Moment hierarchy for the spin-1/2 XY model in a field on the square-hexagon-dodecagon lattice, J = (1, 1, 1), h = 1.5

Spins 1/2 with Pauli matrices X, Y, Z sit on the infinite square-hexagon-dodecagon lattice (4.6.12). Its 2D cell has twelve sites (A1 to A12), and A10(−1,1) is A10 shifted by (−1,1) cells. Each cell's 18 bonds form three symmetry classes:
class 1, J₁ = 1: A1–A4, A2–A3, A5–A6, A7–A9, A8–A11, A10–A12 (making dimers)
class 2, J₂ = 1: A1–A2, A3–A4, A5–A11, A6–A8, A7–A10, A9–A12 (making dimers)
class 3, J₃ = 1: A1–A5, A2–A10(−1,1), A3–A8(0,1), A4–A9, A6–A7, A11–A12(−1,0) (making dimers)
H = Σ J (XᵢXⱼ + YᵢYⱼ) − h Σ Zᵢ counts each bond once, with h = 1.5. Bound the ground-state energy per site, e.

Bounds and proved ranges are rounded outwards (lower ends down, upper ends up), and a tiny safety margin can shift even round values. Gaps and percentages come from the printed numbers.

Let t₁, t₂, t₃ be the means of ⟨XX + YY⟩ over each class and m that of ⟨Z⟩ over the sites. Then e = 0.5 t₁ + 0.5 t₂ + 0.5 t₃ − 1.5 m. Averaged over spin rotations about z, a bond has ⟨XX⟩ = ⟨YY⟩ = t/2. Squares give a first bound. Products are symmetrized, so that anticommuting strings cancel, and a string outside H is bounded by ±1.
Call A1 site 0 and A4, A2, A5 sites 1 to 3, with T₁ = X₀X₁+Y₀Y₁, T₂ = X₀X₂+Y₀Y₂, T₃ = X₀X₃+Y₀Y₃ and T₄ = Z₀. For V = −1.91 − 0.33 T₁ − 0.33 T₂ − 0.33 T₃ + T₄,
  0 ≤ V² = 3.6481 + 1.2606 T₁ + 1.2606 T₂ + 1.2606 T₃ − 3.82 T₄ + 0.1089 T₁² + 0.2178 T₁T₂ + 0.2178 T₁T₃ − 0.66 T₁T₄ + 0.1089 T₂² + 0.2178 T₂T₃ − 0.66 T₂T₄ + 0.1089 T₃² − 0.66 T₃T₄ + T₄².
On average T₁ = t₁, T₂ = t₂, T₃ = t₃, T₄ = m, T₁² ≤ 4, T₁T₂ ≤ 2, T₁T₃ ≤ 2, T₁T₄ = 0, T₂² ≤ 4, T₂T₃ ≤ 2, T₂T₄ = 0, T₃² ≤ 4, T₃T₄ = 0 and T₄² = 1, so 1.2606 t₁ + 1.2606 t₂ + 1.2606 t₃ − 3.82 m ≥ −7.2617.
Multiplying by 0.3927 gives e ≥ −2.85167 + R, with the remainder R = 0.00497 t₁ + 0.00497 t₂ + 0.00497 t₃ + 0.00012 m (rounded away from zero). Since t₁ ≥ −2, t₂ ≥ −2, t₃ ≥ −2 and m ≥ −1, R ≥ −0.02994. So e ≥ −2.8817.

Any state bounds e from above. These repeat a unit along the given cell vectors, perhaps with commuting or disjoint gates on top, so that interval arithmetic can evaluate them on the infinite lattice.
optimized unit | repeated by | e ≤
twelve unentangled spins | (1,0) (0,1) | −1.875 + 10⁻⁶
twelve spins with 18 commuting gates exp(−iθSᶻSᶻ), one a bond, in local axes | (1,0) (0,1) | −1.9721
one 12-site cluster | (1,0) (0,1) | −1.9822
one 12-site cluster joined by two 4-site gates | (1,0) (0,1) | −2.0028

The matrix ⟨P†Q⟩ over any list of operators is positive semidefinite in every state. A ground state averaged over symmetries keeps its energy, so entries can be equated under translations and 12 point operations, and many vanish or coincide by spin symmetries and time reversal. Optimizing over the remaining entries, or moments, is a semidefinite program, whose dual certificate is verified in interval arithmetic. The list is centred on A1, with 1 included, and reach is the sum of an operator's sites' distances from the centre, in bonds. For example, with A1, A4, A2, A5 as sites 0 to 3, the matrix's real part includes
P \ Q | X₀ | X₁ | X₂ | iZ₀Y₂ | iZ₀Y₃
X₀ | 1 | (1/2)t₁ | (1/2)t₂ | (1/2)t₂ | (1/2)t₃
X₁ | (1/2)t₁ | 1 | ⟨X₁X₂⟩ | 0 | 0
X₂ | (1/2)t₂ | ⟨X₁X₂⟩ | 1 | −⟨Z₀Z₂⟩ | 0
iZ₀Y₂ | (1/2)t₂ | 0 | −⟨Z₀Z₂⟩ | 1 | ⟨Y₂Y₃⟩
iZ₀Y₃ | (1/2)t₃ | 0 | 0 | ⟨Y₂Y₃⟩ | 1

rung | operators added (how many) | moments | e ≥ | relative gap to −2.0028 | uncertified t₁, t₂, t₃, m | seconds
1 | X, Y, Z to reach 1 (12); H's own bond strings to reach 1 (6) | 19 | −2.4026 | 20% | −1.23, −1.23, −1.23, 0.38 | <0.1
2 | X, Y, Z to reach 3 (48); H's own bond strings to reach 5 (36) | 219 | −2.3870 | 19% | −1.22, −1.22, −1.27, 0.36 | <0.1
3 | other Pauli strings on bonds to reach 3 (63) | 491 | −2.0897 | 4.3% | −1.02, −1.02, −1.01, 0.38 | 0.2
4 | products of spins two steps apart to reach 2 (72) | 987 | −2.0643 | 3.1% | −1.00, −1.00, −0.97, 0.38 | 0.7
5 | three-spin products to reach 2 (81) | 1361 | −2.0611 | 2.9% | −1.00, −1.00, −0.97, 0.39 | 2
6 | X, Y, Z to reach 6 (156); H's own bond strings to reach 7 (60); other Pauli strings on bonds to reach 5 (126); products of spins two steps apart to reach 4 (189) | 6447 | −2.0355 | 1.6% | −0.98, −0.97, −0.94, 0.39 | 66
Three-spin products live on connected triples.

Starting from rung 5's −2.0611, each group of operators is either dropped or extended by one shell, and the extensions' gains were used to choose rung 6:
operators | e ≥ if dropped | next reach (how many) | moments | e ≥ if extended
X, Y, Z | −2.0706 | 4 (75) | 1899 | −2.0498
H's own bond strings | −2.0621 | 7 (60) | 1860 | −2.0534
other Pauli strings on bonds | −2.0639 | 5 (126) | 2225 | −2.0500
products of spins two steps apart | −2.0674 | 4 (189) | 2790 | −2.0491
three-spin products | −2.0643 | 3 (243) | 1952 | −2.0579
Dropping X, Y, Z costs most, 0.0095 or 16% of that rung's gap. Of the extensions that were run, that of products of spins two steps apart gains most, 0.012 or 21% of that rung's gap. Adding other Pauli strings on bonds gained 0.2973 at first, but only 0.0028 of that is lost by dropping them now.

Rung 6 raises the −2.8817 worked out above to −2.0355, with a separate certificate that isn't printed. So −2.0355 ≤ e ≤ −2.0028, which is 0.1278 to 0.1605 below the unentangled state's −1.875. Diagonalizing 12 sites with periods (1,0) (0,1) gives an uncertified −2.0472, which the lower bound rules out for the infinite lattice. Minimizing and maximizing a mean under rung 5 and e ≤ −2.0028 bounds it too.
symmetry-averaged mean | rung 6, uncertified | best trial state | proved range
t₁ | −0.977 | −0.950 | −1.269 to −0.693
t₂ | −0.973 | −0.941 | −1.269 to −0.696
t₃ | −0.938 | −0.892 | not run
m | 0.394 | 0.408 | 0.207 to 0.575
XX on A1–A3 (2 steps) | 0.427 | not run | 0.300 to 0.552
XX on A1–A6 (2 steps) | 0.386 | not run | 0.252 to 0.507
XX on A1–A7 (3 steps) | −0.362 | not run | −0.532 to −0.158
XX on A1–A8 (3 steps) | −0.358 | not run | not run
XX on A1–A10 (4 steps) | 0.350 | not run | not run

At other values of h, rung 5 and a state with commuting gates, its repeating unit and angles chosen afresh for each row, give these bounds, beside the rung's uncertified means:
h | e ≥ | e ≤ | relative gap | t₁ | t₂ | t₃ | m | XX on A1–A3
0 | −1.7839 | −1.6723 | 6.7% | −1.21 | −1.21 | −1.15 | 0.00 | 0.48
0.5 | −1.8115 | −1.7045 | 6.3% | −1.18 | −1.18 | −1.14 | 0.12 | 0.48
1 | −1.9022 | −1.8028 | 5.5% | −1.11 | −1.11 | −1.08 | 0.25 | 0.47
2 | −2.2923 | −2.2203 | 3.2% | −0.82 | −0.82 | −0.79 | 0.54 | 0.39
2.5 | −2.6022 | −2.5582 | 1.7% | −0.57 | −0.57 | −0.55 | 0.70 | 0.28
3.5 | −3.5001 | −3.4999 | 0.0057% | 0.00 | 0.00 | 0.00 | 1.00 | 0.00